Glauber dynamics of the Widom–Rowlinson mixture on the honeycomb lattice with a site on every edge

Every site of the honeycomb lattice with a site on every edge (each corner site has 3 neighbours; each edge site has 2 neighbours) has a particle A or B, or none (0). A configuration's weight has a factor 0 per bond that joins A to B, 2 per particle on corner sites and 1/8 per particle on edge sites. At rate 1 each site is redrawn given the rest. Bound the generator's least nonzero decay rate Δ, for all large periodic systems whose sides are multiples of 6 cells.

All bounds and ranges are rounded outwards (lower limits down, upper ones up). The percentage width comes from the printed bounds.

Dobrushin's bound. A one-site difference between two coupled copies heals at rate 1. It spreads to a neighbour no faster than its influence, the total variation by which it changes that neighbour's law. So Δ ≥ 1 − Σ influence. Throughout, outside neighbours are treated as independent, even if shared or adjacent, which only adds cases. A site's law, as one neighbour (the partner) changes, with one row for each value of its odds, up to symmetry:
other neighbours | odds A:0:B without the partner | odds if the partner is A, 0, B | influence
corner site:
AB | 0:1:0 | 0:1:0, 0:1:0, 0:1:0 | 0
00 | 2:1:2 | 2:1:0, 2:1:2, 0:1:2 | 2/3
AA | 2:1:0 | 2:1:0, 2:1:0, 0:1:0 | 2/3
edge site:
0 | 1:8:1 | 1:8:0, 1:8:1, 0:8:1 | 1/9
A | 1:8:0 | 1:8:0, 1:8:0, 0:1:0 | 1/9
Here weighting corner and edge sites 1:2 multiplies each term by the neighbour's weight over the site's, and 1 − max(6·1/9, 1·2/3) gives Δ ≥ 1/3.

Pairs. Minus the generator is a sum H of projectors hₓ = 1 − (conditional average over site x), which commute unless adjacent, so H² ≥ H + Σ{h,h′} over bonds. Also {h,h′} ≥ −c(th + h′/t) for any t > 0, with c the two sites' maximal correlation given the rest. The largest distinct values:
their odds without each other | joint weights | c²
2:1:0, 1:8:1 | [[2,16,0], [1,8,1], [0,0,0]] | 1/15
2:1:0, 0:8:1 | [[0,16,0], [0,8,1], [0,0,0]] | 16²/(16·9·24·1) = 2/27
2:1:2, 1:8:0 | [[2,16,0], [1,8,0], [0,16,0]] | 2/45
So c ≤ 0.2722. Then weighting corner and edge sites 5:4 multiplies each term by the neighbour's weight over the site's, and 1 − max((12/5)·0.2722, (5/2)·0.2722) gives Δ ≥ 0.3195.

The coefficient of h may depend on the other sites, which h leaves alone. An exact check shows {h,h′} + ah + a′h′ ≥ 0 with these a, listed by the site's odds without its partner, for partner A, 0, B (a dash where h vanishes):
corner site: 2:1:0 → −0.36, 0.47, –; 2:1:2 → −0.32, 0.21, −0.32; 0:1:2 → –, 0.47, −0.36
edge site: 1:8:0 → 0.29, 0.16, –; 1:8:1 → 0.46, 0.31, 0.46; 0:8:1 → –, 0.16, 0.29
Over its bonds, a site's a add up, for example, to −3·0.36 = −1.08 amid AAA (corner); 2·0.47 − 0.32 = 0.62 amid A00 (corner); 3·0.21 = 0.63 amid 000 (corner); −0.32 + 2·0.47 = 0.62 amid 00B (corner); 0.16 + 0.46 = 0.62 amid A0 (edge); 2·0.31 = 0.62 amid 00 (edge); 0.16 + 0.46 = 0.62 amid 0B (edge). The largest possible sum is 0.63, so Δ ≥ 0.37.

Clusters. A semidefinite program shares the products in H² among the bonds and the connected sets of k sites, so that each set's Σb{h,h′} + Σah is ≥ 0 for every boundary. Then Δ ≥ 1 − Σa, summed over the sets that contain a site.
k | shapes | boundary cases | Δ ≥ (each a constant) | Δ ≥ (each a depends on the neighbours) | unknowns in the latter | seconds
2 | 1 | 12 | 0.333 | 0.383 | 14 | 0.03
3 | 2 | 40 | 0.476 | 0.478 | 48 | 0.2
4 | 2 | 58 | 0.486 | 0.488 | 72 | 0.9
Without the positive products of non-neighbours, k = 4 gives 0.442.

Upper bound. Δ ≤ ⟨H²⟩/⟨H⟩ for any test function. Take Σεₓuₓ, with u = 1, 0, −1 on A, 0, B and ε of one sign, of size 1:2 on corner and edge sites. With dₓ = hₓuₓ, the ratio is 1 + 2Σ_bonds Re(ε*ε′)⟨dd′⟩/Σ_sites |ε|²⟨d²⟩. Each average lies between its extremes over all boundary conditions of a surrounding patch:
patch | ⟨d²⟩ corner | ⟨d²⟩ edge | ⟨dd′⟩ | Δ ≤
5 sites (0.02 s) | 0.596 to 0.68 | 0.075 to 0.125 | −0.0729 to −0.0407 | 0.659
10 sites (0.05 s) | 0.636 to 0.666 | 0.077 to 0.0789 | −0.0452 to −0.0414 | 0.564
12 sites (0.2 s) | 0.658 to 0.665 | 0.0771 to 0.0786 | −0.0452 to −0.0427 | 0.550
Per cell, the last is 1 + (−24·0.0427)/(2·0.665 + 12·0.0786). So 0.488 ≤ Δ ≤ 0.550, a width of 11% of the upper bound.